The hyperfine ground state of a copper complex with 10 nuclei

A spin 1/2, S₁, has H = Σ A S₁·I (model values, MHz) with 1 × ⁶³Cu (I = 3/2, A = 50), 4 × ¹⁴N (I = 1, A = 30), 1 × ³⁵Cl (I = 3/2, A = 10), 2 × ¹⁴N (I = 1, A = 6), 1 × ³¹P (I = 1/2, A = 5) and 1 × ³¹P (I = 1/2, A = 4). Bound the lowest energy E₀.

Bounds are rounded outwards (lower ones down, upper ones up), term by term in the sums for δ. Errors come from the printed bounds.

E₀ is at least the sum of the minima of H's parts, and for spins a ≤ b a dot product lies between −a(b+1) and ab. Nucleus by nucleus, E₀ ≥ −50×(1/2)×(3/2 + 1) − 4×30×(1/2)×(1 + 1) − 10×(1/2)×(3/2 + 1) − 2×6×(1/2)×(1 + 1) − 5×(1/2)×(1/2 + 1) − 4×(1/2)×(1/2 + 1) = −213.75.

Call the groups' total spins S₂ to S₇. A star of bonds has no sign problem, so by Perron–Frobenius the ground state has each at its largest size, K = 3/2 for S₂, 4×1 = 4 for S₃, 3/2 for S₄, 2×1 = 2 for S₅, 1/2 for S₆ and 1/2 for S₇. Lieb–Mattis gives its total spin, S = |3/2 + 4 + 3/2 + 2 + 1/2 + 1/2 − 1/2| = 19/2. The collinear state gives E₀ ≤ −(1/2)×(50×3/2 + 30×4 + 10×3/2 + 6×2 + 5×1/2 + 4×1/2) = −113.25, and group by group E₀ ≥ −50×(1/2)×(3/2 + 1) − 30×(1/2)×(4 + 1) − 10×(1/2)×(3/2 + 1) − 6×(1/2)×(2 + 1) − 5×(1/2)×(1/2 + 1) − 4×(1/2)×(1/2 + 1) = −165.75.

Slice the couplings into nested layers, each with one coupling to a sum of spins S(…):
  20 S₁·S₂ ≥ −20×(1/2)×(3/2 + 1) = −25
  20 S₁·S(2,3) ≥ −20×(1/2)×(11/2 + 1) = −65
  4 S₁·S(2,3,4) ≥ −4×(1/2)×(7 + 1) = −16
  S₁·S(2,3,4,5) ≥ −1×(1/2)×(9 + 1) = −5
  S₁·S(2…6) ≥ −1×(1/2)×(19/2 + 1) = −5.25
  4 S₁·S(2…7) ≥ −4×(1/2)×(10 + 1) = −22
So E₀ ≥ −138.25.

For spin 1/2 and A > 0 the ground state has every group up and the central spin down, mixed with single flip-flops. Its energy is −ΣAK/2 − δ, where the secular equation reads δ = Σ A²K/(2ΣAK + 2δ − A). Here 2ΣAK = 453 and A²K = 50²×3/2 = 3750, 30²×4 = 3600, 10²×3/2 = 150, 6²×2 = 72, 5²×1/2 = 12.5, 4²×1/2 = 8. The right side falls with δ, so upper and lower bounds alternate, starting from half the largest A:
  δ ≤ 25 gives δ ≥ 3750/453 + 3600/473 + 150/493 + 72/497 + 12.5/498 + 8/499 ≥ 8.27 + 7.61 + 0.3 + 0.14 + 0.02 + 0.01 = 16.35
  δ ≥ 16.35 gives δ ≤ 3750/435.7 + 3600/455.7 + 150/475.7 + 72/479.7 + 12.5/480.7 + 8/481.7 ≤ 8.61 + 7.9 + 0.32 + 0.16 + 0.03 + 0.02 = 17.04
  δ ≤ 17.04 gives δ ≥ 3750/437.08 + 3600/457.08 + 150/477.08 + 72/481.08 + 12.5/482.08 + 8/483.08 ≥ 8.579 + 7.876 + 0.314 + 0.149 + 0.025 + 0.016 = 16.959
  δ ≥ 16.959 gives δ ≤ 3750/436.918 + 3600/456.918 + 150/476.918 + 72/480.918 + 12.5/481.918 + 8/482.918 ≤ 8.583 + 7.879 + 0.315 + 0.15 + 0.026 + 0.017 = 16.97
So E₀ ≥ −(453/4 + 16.97) = −130.22, and E₀ ≤ −130.209.

From above, couple spins of sizes a and b to c (a ⊗ b → c), step by step. In a coupled state Sᵢ acts as gᵢS(X) (projection theorem), with g = 1 at first. Joining X to Y adds the energy G times the product S(X)·S(Y), where G = Σ A gᵢgⱼ over the bonds between them:
  Align S(2,3) to 11/2: g = 3/11 for spin 3/2 and 8/11 for spin 4.
  Align S(4,5,6,7) to 9/2: g = 1/9 for spin 1/2, 1/3 for spin 3/2 and 4/9 for spin 2.
  S₁ with S(2,3), 1/2 ⊗ 11/2 → 5: product (30 − 0.75 − 35.75)/2 = −3.25, G = 50×(3/11) + 30×(8/11) = 390/11, energy −2535/22; g scales by (0.75 − 3.25)/30 = −1/12 and 13/12.
  S(1,2,3) with S(4,5,6,7), 5 ⊗ 9/2 → 19/2: product (99.75 − 30 − 24.75)/2 = 22.5, G = 10×(−1/12)×(1/3) + 6×(−1/12)×(4/9) + 5×(−1/12)×(1/9) + 4×(−1/12)×(1/9) = −7/12, energy −13.125.
So E₀ ≤ −2535/22 − 13.125 = −11295/88, with S = 19/2.

Diagonalizing 7 states certifies −130.2178 ≤ E₀ ≤ −130.2177 MHz. Measured from the upper end, and relative to the 16.9677 that it gains below the collinear state, the errors are 492% for nuclei, 209% for groups, 47% for layers, 0.014% for δ's lower bound on E₀ and 11% for the coupled state. At total Sᶻ = 19/2, ⟨Sᶻ⟩ ≈ −0.429 for S₁, 1.463 for S₂, 3.968 for S₃, 1.499 for S₄, 1.999 for S₅, 0.500 for S₆ and 0.500 for S₇.